Quantum bond vibrations in tetracene, C₁₈H₁₂

In a Su–Schrieffer–Heeger model without Coulomb terms, 18 π electrons in all, each of spin ½, move on 18 carbon atoms, bonded along 1–2–3–4–5–6–7–8–9–10–11–12–13–14–15–16–17–18–1, 4–17, 6–15, 8–13. The one-electron matrix h has −t on each of the 21 bonds, and each t is the coordinate of its own untruncated oscillator, with the potential (t − 1)²/κ and the quantum ω. In units of an unstrained bond's hopping, κ = 0.5 and ω = 0.1. Enclose the ground energy E, counted from the free oscillators' zero-point energy.

Bounds are rounded outwards (lower ones down, upper ones up), and both terms of a bond's energy are rounded so as to lower it. The tables' gaps come from the printed numbers.

At t = 1, det(x + h) = (x − 1)(x + 1)(x⁴ + 2x³ − 2x² − 3x + 1)(x⁴ − 2x³ − 2x² + 3x + 1)(x⁴ + 2x³ − 4x² − 5x + 5)(x⁴ − 2x³ − 4x² + 5x + 5). The occupied Hückel levels are −2.467, −2.194, −1.777, −1.467, −1.295, −1.194, −1.000, −0.777, −0.295, which before rounding give −24.931. A Lewis structure that doubles 1–18, 2–3, 4–17, 5–6, 7–8, 9–10, 11–12, 13–14, 15–16, at t = 1.5, gives E ≤ −9·2.5 = −22.5.

At any geometry the electrons' energy is at least −tr|X|, with X = h − μ, and tr|X| ≤ tr(A + XA⁻¹X)/2 for every matrix A > 0. That is quadratic in the t's, so H lies above a set of softened harmonic oscillators. For μ = 0 and a diagonal A, each atom adds −A/2. A bond gains −ct², with c the mean of 1/A on its two atoms, and its ground energy is −c/(1 − κc) + (ω/2)(√(1 − κc) − 1).
A = 2, as in McClelland's bound, gives E ≥ −18·1 − 21(0.6667 + 0.0067) = −32.1414. Better, take A = 1.9 on the twelve atoms with two bonds and 2.3 on the six atoms with three bonds:
six bonds of type 2–2: c = 10/19, 1 − κc = 14/19, energy −0.7143 − 0.0071
twelve bonds of type 2–3: c = 210/437, 1 − κc = 332/437, energy −0.6326 − 0.0065
three bonds of type 3–3: c = 10/23, 1 − κc = 18/23, energy −0.5556 − 0.0058
So E ≥ −(12·1.9 + 6·2.3)/2 − 6·0.7214 − 12·0.6391 − 3·0.5614 = −31.9818.

From above, relaxing the bonds to t = 1 + κp, with p the bond order, moves the levels to −3.17, −2.83, −2.31, −1.93, −1.70, −1.58, −1.25, −1.06, −0.44, at an elastic cost of 3.806. From the unrounded levels, that determinant gives E ≤ −28.721, and mixing in states with one phonon and one electron–hole pair gives E ≤ −28.773 (40 ms). The unrounded levels' HOMO–LUMO gap goes from 0.590 to 0.879. The tables give upper minus lower bound relative to the upper bound's gain over Hückel, here 3.842. The choice A = |X|, with μ at the Fermi level, makes the inequality exact at one geometry. At the relaxed one its diagonal is 1.76, 1.76, 1.70, 2.06, 1.59, 2.06, 1.59, 2.06, 1.70, 1.76, 1.76, 1.70, 2.06, 1.59, 2.06, 1.59, 2.06, 1.70. The first two rows are worked above, and each later bound is a separate certificate with a full matrix A.
A | E ≥ | gap
a number | −32.1414 | 88%
by number of bonds | −31.9818 | 84%
|X| with every t ≈ 1.30 | −28.998 | 5.9%
|X| at the relaxed geometry | −28.941 | 4.4%
optimized (10 ms) | −28.937 | 4.3%

At the relaxed geometry the comparison potential touches the true one and is convex, so for classical nuclei that geometry is the global minimum (to 10⁻⁶ in energy). The optimized A leaves frequencies of 0.69 to 0.88 times ω. Against the determinant it loses 0.216, 1.6% of that in the potential's minimum and 98.4% in zero-point energy, while the phonon admixture gains 0.052. Uncertified:
bonds | Hückel p | relaxed t | mean t in the lower bound
1–2, 10–11 | 0.58 | 1.27 | 1.27
1–18, 2–3, 9–10, 11–12 | 0.74 | 1.39 | 1.38
3–4, 8–9, 12–13, 17–18 | 0.53 | 1.25 | 1.25
4–5, 7–8, 13–14, 16–17 | 0.62 | 1.32 | 1.31
4–17, 8–13 | 0.48 | 1.24 | 1.24
5–6, 6–7, 14–15, 15–16 | 0.58 | 1.29 | 1.29
6–15 | 0.46 | 1.23 | 1.23

one change | range of relaxed t | E ≥, relaxed A | E ≥, optimized A | E ≤ | gap
ω = 0.03 | as above | −28.788 | −28.787 | −28.737 | 1.3%
ω = 0.3 | as above | −29.378 | −29.350 | −28.863 | 12%
ω = 0.5 | as above | −29.816 | −29.744 | −28.940 | 20%
ω = 1 | as above | −30.910 | −30.674 | −29.092 | 38%
κ = 0.1 | 1.05 to 1.07 | −25.737 | −25.737 | −25.699 | 4.9%
κ = 0.2 | 1.09 to 1.15 | −26.541 | −26.540 | −26.467 | 4.8%
κ = 0.3 | 1.14 to 1.23 | −27.342 | −27.341 | −27.236 | 4.6%
κ = 1.2 | 1.54 to 1.98 | −34.518 | −34.507 | −34.179 | 3.5%
κ = 1.5 | 1.63 to 2.26 | −36.914 | −36.901 | −36.517 | 3.3%